The best order of 7 unequal screened charges in a linear harmonic trap

7 classical particles move on the x axis: 3 of kind A (charge q = 1, trap energy 0.5x² + 0.1x), 2 of kind B (charge q = 1, trap energy 0.5x²) and 2 of kind C (charge q = 3, trap energy 1.5x² − 0.6x). A pair at distance r adds qq′ exp(−r)/r. Find the order in the ground state, and enclose its energy E₀.

Bounds, including the cost of other orders, are rounded outwards (lower ones down, upper ones up), and the closest rival's energy down and its slack up. Percentages come from the printed bounds.

In a fixed order each pair energy is convex in x′ − x, so it lies above its tangent at trial positions, a constant force qq′ e⁻ʳ(1 + r)/r². The particles then decouple. With G the net force on one from the others and the linear term, minimizing kx²/2 − Gx, where k = q, gives E ≥ E_trial − Σ (kx − G)²/(2k) for that whole order. Take AAABCCB at −2.465, −1.765, −1.172, −0.61, 0.197, 1.324, 2.35. For each later particle, a row gives the distance, the pair energy and the force on that particle.
A₁ | 0.7, 0.7094076, 1.72285 | 1.293, 0.2122554, 0.37641 | 1.855, 0.0843412, 0.12981 | 2.662, 0.0786722, 0.10823 | 3.789, 0.0179083, 0.02263 | 4.815, 0.0016837, 0.00203
A₂ | 0.593, 0.9319845, 2.50363 | 1.155, 0.2727771, 0.50895 | 1.962, 0.2149495, 0.32451 | 3.089, 0.0442352, 0.05856 | 4.115, 0.0039674, 0.00493
A₃ | 0.562, 1.0143555, 2.81926 | 1.369, 0.5574022, 0.96456 | 2.496, 0.0990553, 0.13874 | 3.522, 0.0083874, 0.01077
B₄ | 0.807, 1.6587161, 3.71413 | 1.934, 0.2242535, 0.34021 | 2.96, 0.0175064, 0.02342
C₅ | 1.127, 2.5874306, 4.88329 | 2.153, 0.1618234, 0.23699
C₆ | 1.026, 1.0480639, 2.06957
particle | G | kx | slack
A₁ | −2.46196 | −2.465 | 4.6×10⁻⁶
A₂ | −1.77773 | −1.765 | 8.1×10⁻⁵
A₃ | −1.15329 | −1.172 | 0.00018
B₄ | −0.61974 | −0.61 | 4.7×10⁻⁵
C₅ | 0.59115 | 0.591 | 3.8×10⁻⁹
C₆ | 3.97386 | 3.972 | 5.8×10⁻⁷
B₇ | 2.34771 | 2.35 | 2.6×10⁻⁶
The rows' pair energies sum to 1.1042684 + 1.4679137 + 1.6792004 + 1.900476 + 2.749254 + 1.0480639, and the trap adds 9.4646945. The minimum for AAABCCB is therefore in [19.41355, 19.41388].

trial for AAABCCB | lower | upper | gap/E₀
equal spacing 0.8 from −2.7, matched to the equilibrium | −3 | 22 | 129%
equilibrium rounded to 0.1 | 19.12 | 19.44 | 1.6%
equilibrium rounded to 0.01 | 19.396 | 19.415 | 0.098%
equilibrium rounded to 0.001 | 19.41355 | 19.41388 | 0.0017%

The closest rival, AABACCB, taken at −2.46, −1.76, −1.17, −0.61, 0.2, 1.32, 2.35, has the unbalanced forces −0.006, −0.054, 0.126, −0.05, −0.123, 0.118, −0.021, so it can't go below its energy less its slack, 19.4704 − 0.0158 = 19.4546. Certifying all 210 orders at their equilibria, in interval arithmetic, took 0.4 s. The table has the lowest 14 and the highest two.
rank | order | spacings | E, at least
1 | AAABCCB | 0.70, 0.59, 0.56, 0.81, 1.13, 1.03 | 19.41386
2 | AABACCB | 0.70, 0.60, 0.55, 0.81, 1.13, 1.03 | 19.4696
3 | ABAACCB | 0.70, 0.59, 0.56, 0.81, 1.13, 1.03 | 19.528
4 | AAACCBB | 0.71, 0.61, 0.85, 1.10, 0.87, 0.71 | 19.582
5 | BAAACCB | 0.69, 0.59, 0.56, 0.81, 1.13, 1.03 | 19.598
6 | AAACBCB | 0.71, 0.61, 0.84, 0.79, 0.82, 1.02 | 19.626
7 | AAABBCC | 0.69, 0.59, 0.54, 0.53, 0.79, 1.18 | 19.688
8 | AAABCBC | 0.70, 0.59, 0.56, 0.80, 0.81, 0.87 | 19.737
9 | AABABCC | 0.69, 0.59, 0.54, 0.53, 0.79, 1.19 | 19.742
10 | AABBCCA | 0.70, 0.60, 0.56, 0.80, 1.12, 1.01 | 19.764
11 | AABCACB | 0.71, 0.61, 0.83, 0.78, 0.83, 1.02 | 19.789
12 | AABACBC | 0.70, 0.59, 0.55, 0.80, 0.81, 0.87 | 19.793
13 | AABBACC | 0.69, 0.59, 0.54, 0.53, 0.79, 1.19 | 19.795
14 | ABAABCC | 0.70, 0.58, 0.54, 0.53, 0.79, 1.19 | 19.800
209 | CCBABAA | 1.15, 0.74, 0.50, 0.52, 0.56, 0.67 | 23.43
210 | CCBBAAA | 1.15, 0.74, 0.50, 0.51, 0.56, 0.67 | 23.48
The first equilibrium's energy is at most 19.41387. So 19.41386 ≤ E₀ ≤ 19.41387, and the ground state is AAABCCB. Any other order costs at least 0.055 more, about 0.28% of E₀.